Diamagnetism and the Landau bound combined

(a) A particle in the plane has H = Π² + V, where Π = p − A and ħ = 2m = 1. The field curl A is B = 6r + 2, and V = r⁴ − 2r². Enclose its lowest energy E₀ over all angular momenta.
(b) As in (a), with V = r⁴ − 3r².
(c) As in (a), with V = r⁴ − 4r².

Bounds are rounded outwards (lower ones down, upper ones up). Gaps and percentages come from the rounded numbers as printed.

(a) As [Π₁, Π₂] = iB, Π² − B is a square. By the diamagnetic inequality also Π² ≥ div W − W² for any radial field W, with div W = W′ + W/r. Mixing them in shares θ and 1 − θ gives H ≥ U = V + θB + (1 − θ)(div W − W²).

θ = 1 has U = r⁴ − 2r² + 6r + 2, and
  U − 2 = r⁴ − 2r² + 6r = r(r − 3/2)²(r + 8/3) + r³/3 + 15r²/4 ≥ 0
so E₀ ≥ 2.

θ = 0 with W = 3r²/4 + 1/4 has
  U = r⁴ − 2r² + (−9r⁴/16 − 3r²/8 + 9r/4 − 1/16 + 1/(4r)) = 7r⁴/16 − 19r²/8 + 9r/4 − 1/16 + 1/(4r)
  r(U − 1/6) = 7r⁵/16 − 19r³/8 + 9r²/4 − 11r/48 + 1/4 = (r − 4/3)²[(3/448)(r − 28/9)² + 7r³/16 + 1559r²/1344] + 23r/1296 + 131/972 ≥ 0
so E₀ ≥ 1/6 > 0.16.

θ = 3/4 with W = 5r/2 + 1/2 has
  U = r⁴ − 2r² + (3/4)(6r + 2) + (1/4)(−25r²/4 − 5r/2 + 19/4 + 1/(2r)) = r⁴ − 57r²/16 + 31r/8 + 43/16 + 1/(8r)
  r(U − 31/8) = r⁵ − 57r³/16 + 31r²/8 − 19r/16 + 1/8 = (r − 1)²[(r − 1/4)²(r + 2) + 3r²/8] + r⁴/8 + r³/8 ≥ 0
so E₀ ≥ 31/8 > 3.87.

Upper bound. Take A azimuthal, of size 2r² + r. Radial states see the potential 5r⁴ + 4r³ − r². The state ψ = e^(−a²r²/2) has ⟨rⁿ⁺²⟩/⟨rⁿ⟩ = (n + 2)/(2a²) and ⟨r⟩ = √π/(2a), and kinetic energy a². So ⟨H⟩ = a² + 10/a⁴ + 3√π/a³ − 1/a², which has a minimum near a = 1.77, and a = 7/4 gives E₀ ≤ 49/16 + 2560/2401 + 192√π/343 − 16/49 < 4.80.

So 3.87 ≤ E₀ ≤ 4.80, a gap of 18% of ⟨Π²⟩ (5.19). Numerically (uncertified) E₀ ≈ 4.734. On the same scale the lower bounds 2.00, 0.16 and 3.87 miss it by 53%, 88% and 17%, and the upper by 1.3%.

(b) θ = 1 has U = r⁴ − 3r² + 6r + 2, and
  U − 2 = r⁴ − 3r² + 6r = r(r − 3/2)²(r + 8/3) + r³/3 + 11r²/4 ≥ 0
so E₀ ≥ 2.

θ = 0 with W = r²/2 has
  U = r⁴ − 3r² + (3r/2 − r⁴/4) = 3r⁴/4 − 3r² + 3r/2
  U + 7/6 = 3r⁴/4 − 3r² + 3r/2 + 7/6 = r(r − 4/3)²(3r/4 + 2) + (r − 37/36)² + 143/1296 ≥ 0
so E₀ ≥ −7/6 > −1.17.

θ = 9/10 with W = 3r + 3/2 has
  U = r⁴ − 3r² + (9/10)(6r + 2) + (1/10)(−9r² − 9r + 15/4 + 3/(2r)) = r⁴ − 39r²/10 + 9r/2 + 87/40 + 3/(20r)
  r(U − 29/8) = r⁵ − 39r³/10 + 9r²/2 − 29r/20 + 3/20 = (r − 1)²[(r − 1/4)²(r + 191/80) + (9/80)(r − 1/12)²] + r³/4 + r²/20 ≥ 0
so E₀ ≥ 29/8 > 3.62.

Upper bound. Take A azimuthal, of size 2r² + r. Radial states see the potential 5r⁴ + 4r³ − 2r². The state ψ = e^(−a²r²/2) has ⟨rⁿ⁺²⟩/⟨rⁿ⟩ = (n + 2)/(2a²) and ⟨r⟩ = √π/(2a), and kinetic energy a². So ⟨H⟩ = a² + 10/a⁴ + 3√π/a³ − 2/a², which has a minimum near a = 1.74, and a = 5/3 gives E₀ ≤ 25/9 + 162/125 + 81√π/125 − 18/25 < 4.51.

So 3.62 ≤ E₀ ≤ 4.51, a gap of 17% of ⟨Π²⟩ (5.21). Numerically (uncertified) E₀ ≈ 4.401. On the same scale the lower bounds 2.00, −1.17 and 3.62 miss it by 46%, 107% and 15%, and the upper by 2.1%.

(c) θ = 1 has U = r⁴ − 4r² + 6r + 2, and
  U − 2 = r⁴ − 4r² + 6r = r(r − 3/2)²(r + 8/3) + r³/3 + 7r²/4 ≥ 0
so E₀ ≥ 2.

θ = 0 with W = r² − r has
  U = r⁴ − 4r² + (−r⁴ + 2r³ − r² + 3r − 2) = 2r³ − 5r² + 3r − 2
  U + 11/5 = 2r³ − 5r² + 3r + 1/5 = 2r(r − 13/10)² + (1/5)(r − 1)² + r/50 ≥ 0
so E₀ ≥ −11/5 = −2.2.

θ = 9/10 with W = 2r + 4/3 has
  U = r⁴ − 4r² + (9/10)(6r + 2) + (1/10)(−4r² − 16r/3 + 20/9 + 4/(3r)) = r⁴ − 22r²/5 + 73r/15 + 91/45 + 2/(15r)
  r(U − 776/225) = r⁵ − 22r³/5 + 73r²/15 − 107r/75 + 2/15 = (r − 1/5)²[r(r − 1)² + (12/5)(r − 11/10)² + 88/375] + 73/9375 ≥ 0
so E₀ ≥ 776/225 > 3.44.

Upper bound. Take A azimuthal, of size 2r² + r. Radial states see the potential 5r⁴ + 4r³ − 3r². The state ψ = e^(−a²r²/2) has ⟨rⁿ⁺²⟩/⟨rⁿ⟩ = (n + 2)/(2a²) and ⟨r⟩ = √π/(2a), and kinetic energy a². So ⟨H⟩ = a² + 10/a⁴ + 3√π/a³ − 3/a², which has a minimum near a = 1.71, and a = 5/3 gives E₀ ≤ 25/9 + 162/125 + 81√π/125 − 27/25 < 4.15.

So 3.44 ≤ E₀ ≤ 4.15, a gap of 14% of ⟨Π²⟩ (5.24). Numerically (uncertified) E₀ ≈ 4.053. On the same scale the lower bounds 2.00, −2.20 and 3.44 miss it by 39%, 119% and 12%, and the upper by 1.9%.